From DQ towards DQG, one inequality at a time: doublet ZnB, (3e, 6o)

The bond length is set to 2.21 Å. H is the Coulomb Hamiltonian of 3 electrons in the 6 natural orbitals of a ²B₂ CASSCF/cc-pVDZ solution, with 16 inner orbitals (9 a₁, 1 a₂, 3 b₁, 3 b₂) kept full. This finite model is defined by its integrals in double precision, and its lower bounds say nothing about the continuum.

Orbitals (C2v labels; main atomic weights):
1 (a₁): σ*; Zn 4s 40%, B 2s 39%
2 (b₂): B 2pπ
3 (a₁): mixed σ; B 2p 58%, Zn 4p 22%
4 (b₂): Zn 4pπ
5 (b₁): B 2pπ
6 (b₁): Zn 4pπ

The determinant Φ with occupations |210000⟩ and unpaired spins up lies at −1802.3507 hartree. E is H's lowest doublet eigenvalue, in millihartree (mEh) from there, and −E will be called the correlation energy. Starting from the DQ lower bound, how much does each short violated inequality of type G buy?

Energy bounds are rounded outwards (lower ones down, upper ones up). The gaps and percentages that follow come from the printed numbers.

⟨H⟩ is linear in the one- and two-electron density matrices (the moments), so its minimum under conditions that every state obeys is a lower bound, here certified in interval arithmetic. The minimizing moments are called the optimum. With annihilators a, occupations n = a†a and their total N, ⟨B†B⟩ ≥ 0 for any linear combination B of monomials aa (D), a†a† (Q) or a†a (G). With S_z = S = 1/2, the sum rules are ⟨X(N↑ − 2)⟩ = ⟨X(N↓ − 1)⟩ = ⟨XS₊⟩ = 0 for X = 1 or a†a.

Full CI (18 ²B₂ functions) gives a state Ψ with the leading weights |210000⟩ 0.890, |012000⟩ 0.067, |101100⟩ 0.016, |111000⟩ 0.015, |010020⟩ 0.0061, |010200⟩ 0.0029 and occupations 1.810, 0.984, 0.164, 0.024, 0.013, 0.005. Ψ proves E ≤ −49.439 and is numerically exact, so a lower bound's gap to that is its own slack. DQ gives E ≥ −90.2, a gap of 82% of the correlation energy, and DQG gives E ≥ −50.578 (2.3%, in 0.1 s). Each step below finds a few monomials that expose a violation in the last optimum, imposes the condition on all their combinations (a small block of its matrix), and minimizes again. Progress is given as a share of the way from DQ to DQG. Moments are uncertified, and those of the DQ optimum include the occupations 1.731, 0.858, 0.255, 0.122, 0.027, 0.006.

Step 1. The optimum violates G on orbitals 1 [σ*], 2 [B 2pπ], 3 [mixed σ] and 4 [Zn 4pπ]. Take B₁ = a†₃↓a₁↓, B₂ = a†₄↑a₂↑ and B₃ = a†₁↑a₃↑.
rounded mean of | Ψ | DQ
B₁†B₁ = n₁↓(1−n₃↓) = n₁↓ − n₁↓n₃↓ | 0.896 | 0.841
B₂†B₂ = n₂↑(1−n₄↑) = n₂↑ − n₂↑n₄↑ | 0.969 | 0.829
B₃†B₃ = (1−n₁↑)n₃↑ = n₃↑ − n₁↑n₃↑ | 0.073 | 0.109
B₁†B₂ = a†₁↓a₃↓a†₄↑a₂↑ = −a†₁↓a†₄↑a₃↓a₂↑ | −0.017 | −0.003
B₁†B₃ = a†₁↓a₃↓a†₁↑a₃↑ = a†₁↑a†₁↓a₃↓a₃↑ | −0.243 | −0.336
B₂†B₃ = a†₂↑a₄↑a†₁↑a₃↑ = a†₁↑a†₂↑a₄↑a₃↑ | 0.058 | 0.293
For B = B₁ − B₂ + 2B₃, the last column gives ⟨B†B⟩ = 0.841 + 0.829 + 4×0.109 + 2×0.003 − 4×0.336 − 4×0.293 = −0.404, against 0.987 in Ψ. Then E ≥ −80.2, up by 10.0, and 25% of the way.

Step 2. The optimum violates G on orbitals 1 [σ*], 2 [B 2pπ], 3 [mixed σ] and 4 [Zn 4pπ]. Take B₁ = a†₃↓a₁↓, B₂ = a†₁↑a₃↑ and B₃ = a†₂↑a₄↑.
rounded mean of | Ψ | after step 1
B₁†B₁ = n₁↓(1−n₃↓) = n₁↓ − n₁↓n₃↓ | 0.896 | 0.865
B₂†B₂ = (1−n₁↑)n₃↑ = n₃↑ − n₁↑n₃↑ | 0.073 | 0.137
B₃†B₃ = (1−n₂↑)n₄↑ = n₄↑ − n₂↑n₄↑ | 0.015 | 0.115
B₁†B₂ = a†₁↓a₃↓a†₁↑a₃↑ = a†₁↑a†₁↓a₃↓a₃↑ | −0.243 | −0.299
B₁†B₃ = a†₁↓a₃↓a†₂↑a₄↑ = a†₁↓a†₂↑a₄↑a₃↓ | 0.097 | 0.285
B₂†B₃ = a†₃↑a₁↑a†₂↑a₄↑ = −a†₂↑a†₃↑a₄↑a₁↑ | −0.026 | 0.064
For B = B₁ + 2B₂ − 2B₃, the last column gives ⟨B†B⟩ = 0.865 + 4×0.137 + 4×0.115 − 4×0.299 − 4×0.285 − 8×0.064 = −0.975, against 0.096 in Ψ. Then E ≥ −73.6, up by 6.6, and 42% of the way.

Step 3. The optimum violates G on orbitals 1 [σ*], 2 [B 2pπ], 3 [mixed σ] and 4 [Zn 4pπ]. Take B₁ = a†₄↑a₂↑, B₂ = a†₃↑a₁↑ and B₃ = a†₁↓a₃↓.
rounded mean of | Ψ | after step 2
B₁†B₁ = n₂↑(1−n₄↑) = n₂↑ − n₂↑n₄↑ | 0.969 | 0.871
B₂†B₂ = n₁↑(1−n₃↑) = n₁↑ − n₁↑n₃↑ | 0.903 | 0.871
B₃†B₃ = (1−n₁↓)n₃↓ = n₃↓ − n₁↓n₃↓ | 0.080 | 0.066
B₁†B₂ = a†₂↑a₄↑a†₃↑a₁↑ = −a†₂↑a†₃↑a₄↑a₁↑ | −0.026 | −0.011
B₁†B₃ = a†₂↑a₄↑a†₁↓a₃↓ = a†₁↓a†₂↑a₄↑a₃↓ | 0.097 | 0.217
B₂†B₃ = a†₁↑a₃↑a†₁↓a₃↓ = a†₁↑a†₁↓a₃↓a₃↑ | −0.243 | −0.243
For B = B₁ − B₂ − 3B₃, the last column gives ⟨B†B⟩ = 0.871 + 0.871 + 9×0.066 + 2×0.011 − 6×0.217 − 6×0.243 = −0.402, against 0.604 in Ψ. Then E ≥ −71.9, up by 1.7, and 46% of the way.

Step 4. The optimum violates G on orbital 1 [σ*]. For B = a†₁↑a₁↓, B†B = (1−n₁↑)n₁↓ = n₁↓ − n₁↑n₁↓ has the mean 0.006 in Ψ, but −0.016 in that optimum. Then E ≥ −71.3, up by 0.6, and 48% of the way.

Step 5. The optimum violates G on orbitals 1 [σ*], 2 [B 2pπ], 3 [mixed σ] and 4 [Zn 4pπ]. Take B₁ = a†₃↑a₁↑, B₂ = a†₁↓a₃↓ and B₃ = a†₂↑a₄↑.
rounded mean of | Ψ | after step 4
B₁†B₁ = n₁↑(1−n₃↑) = n₁↑ − n₁↑n₃↑ | 0.903 | 0.875
B₂†B₂ = (1−n₁↓)n₃↓ = n₃↓ − n₁↓n₃↓ | 0.080 | 0.096
B₃†B₃ = (1−n₂↑)n₄↑ = n₄↑ − n₂↑n₄↑ | 0.015 | 0.058
B₁†B₂ = a†₁↑a₃↑a†₁↓a₃↓ = a†₁↑a†₁↓a₃↓a₃↑ | −0.243 | −0.244
B₁†B₃ = a†₁↑a₃↑a†₂↑a₄↑ = a†₁↑a†₂↑a₄↑a₃↑ | 0.058 | 0.209
B₂†B₃ = a†₃↓a₁↓a†₂↑a₄↑ = −a†₂↑a†₃↓a₄↑a₁↓ | −0.017 | 0.009
For B = B₁ + 2B₂ − 2B₃, the last column gives ⟨B†B⟩ = 0.875 + 4×0.096 + 4×0.058 − 4×0.244 − 4×0.209 − 8×0.009 = −0.393, against 0.215 in Ψ. Then E ≥ −69.3, up by 2.0, and 53% of the way.

Step 6. The optimum violates G on orbitals 1 [σ*] and 5 [B 2pπ]. Take B₁ = a†₅↓a₁↓ and B₂ = a†₁↑a₅↑.
rounded mean of | Ψ | after step 5
B₁†B₁ = n₁↓(1−n₅↓) = n₁↓ − n₁↓n₅↓ | 0.896 | 0.849
B₂†B₂ = (1−n₁↑)n₅↑ = n₅↑ − n₁↑n₅↑ | 0.006 | 0.001
B₁†B₂ = a†₁↓a₅↓a†₁↑a₅↑ = a†₁↑a†₁↓a₅↓a₅↑ | −0.074 | −0.124
For B = B₁ + 5B₂, the last column gives ⟨B†B⟩ = 0.849 + 25×0.001 − 10×0.124 = −0.366, against 0.306 in Ψ. Then E ≥ −68.9, up by 0.4, and 54% of the way.

Step 7. The optimum violates G on orbitals 1 [σ*], 2 [B 2pπ] and 3 [mixed σ]. Take B₁ = a†₃↓a₂↓ and B₂ = a†₁↑a₂↑.
rounded mean of | Ψ | after step 6
B₁†B₁ = n₂↓(1−n₃↓) = n₂↓ − n₂↓n₃↓ | 0.011 | 0.036
B₂†B₂ = (1−n₁↑)n₂↑ = n₂↑ − n₁↑n₂↑ | 0.081 | 0.000
B₁†B₂ = a†₂↓a₃↓a†₁↑a₂↑ = a†₁↑a†₂↓a₃↓a₂↑ | 0.026 | 0.026
In the last column B₂ has a mean square of about zero, which by Cauchy–Schwarz leaves no room for such a cross term. For B = B₁ − B₂, ⟨B†B⟩ = 0.036 + 0.000 − 2×0.026 = −0.016, against 0.040 in Ψ. Then E ≥ −68.6, up by 0.3, and 55% of the way.

Step 8. The optimum violates G on orbitals 1 [σ*] and 2 [B 2pπ]. Take B₁ = a†₂↑a₁↓ and B₂ = a†₁↑a₂↓.
rounded mean of | Ψ | after step 7
B₁†B₁ = n₁↓(1−n₂↑) = n₁↓ − n₁↓n₂↑ | 0.004 | 0.088
B₂†B₂ = (1−n₁↑)n₂↓ = n₂↓ − n₁↑n₂↓ | 0.001 | 0.001
B₁†B₂ = a†₁↓a₂↑a†₁↑a₂↓ = −a†₁↑a†₁↓a₂↓a₂↑ | 0.000 | 0.049
In the last column the cross term's size exceeds the Cauchy–Schwarz limit √(0.088×0.001) = 0.009. For B = B₁ − 2B₂, ⟨B†B⟩ = 0.088 + 4×0.001 − 4×0.049 = −0.104, against 0.008 in Ψ. Then E ≥ −68.4, up by 0.2, and 55% of the way.

Step 9. The optimum violates G on orbitals 1 [σ*], 2 [B 2pπ] and 3 [mixed σ]. Take B₁ = a†₂↑a₁↓ and B₂ = a†₂↑a₃↓.
rounded mean of | Ψ | after step 8
B₁†B₁ = n₁↓(1−n₂↑) = n₁↓ − n₁↓n₂↑ | 0.004 | 0.078
B₂†B₂ = (1−n₂↑)n₃↓ = n₃↓ − n₂↑n₃↓ | 0.011 | 0.062
B₁†B₂ = (1 − n₂↑)a†₁↓a₃↓ | −0.003 | −0.083
In the last column the cross term's size exceeds the Cauchy–Schwarz limit √(0.078×0.062) = 0.070. For B = B₁ + B₂, ⟨B†B⟩ = 0.078 + 0.062 − 2×0.083 = −0.026, against 0.009 in Ψ. Then E ≥ −68.3, up by 0.1, and 55% of the way.

Step 10. The optimum violates G on orbitals 1 [σ*], 2 [B 2pπ], 3 [mixed σ] and 4 [Zn 4pπ]. Take B₁ = a†₂↑a₁↓, B₂ = a†₂↑a₃↓ and B₃ = a†₁↑a₄↓.
rounded mean of | Ψ | after step 9
B₁†B₁ = n₁↓(1−n₂↑) = n₁↓ − n₁↓n₂↑ | 0.004 | 0.086
B₂†B₂ = (1−n₂↑)n₃↓ = n₃↓ − n₂↑n₃↓ | 0.011 | 0.067
B₃†B₃ = (1−n₁↑)n₄↓ = n₄↓ − n₁↑n₄↓ | 0.003 | 0.008
B₁†B₂ = (1 − n₂↑)a†₁↓a₃↓ | −0.003 | −0.076
B₁†B₃ = a†₁↓a₂↑a†₁↑a₄↓ = −a†₁↑a†₁↓a₄↓a₂↑ | 0.001 | 0.033
B₂†B₃ = a†₃↓a₂↑a†₁↑a₄↓ = −a†₁↑a†₃↓a₄↓a₂↑ | −0.006 | −0.008
For B = B₁ + B₂ − B₃, the last column gives ⟨B†B⟩ = 0.086 + 0.067 + 0.008 − 2×0.076 − 2×0.033 + 2×0.008 = −0.041, against 0.022 in Ψ. Then E ≥ −68.2, up by 0.1, and 56% of the way.

Some later steps, taken in the same way:
step | type | the block's lowest eigenvalue | E ≥ | of the way | gap over −E
15 | G | −0.0053 | −67.3 | 58% | 36%
20 | G | −0.0057 | −66.7 | 59% | 35%
30 | G | −0.0028 | −65.6 | 62% | 33%
40 | G | −0.00052 | −65.2 | 63% | 32%

At step 10, withdrawing the block of step 1, 2, 3, 4, 5, 6, 7, 8, 9 or 10 would cost 0.6, 1.7, 2.8, 1.0, 2.9, 0.6, 0.5, 0.2, under 0.1 or 0.1 mEh. After step 40, the whole matrix still has an eigenvalue of −0.13 in G.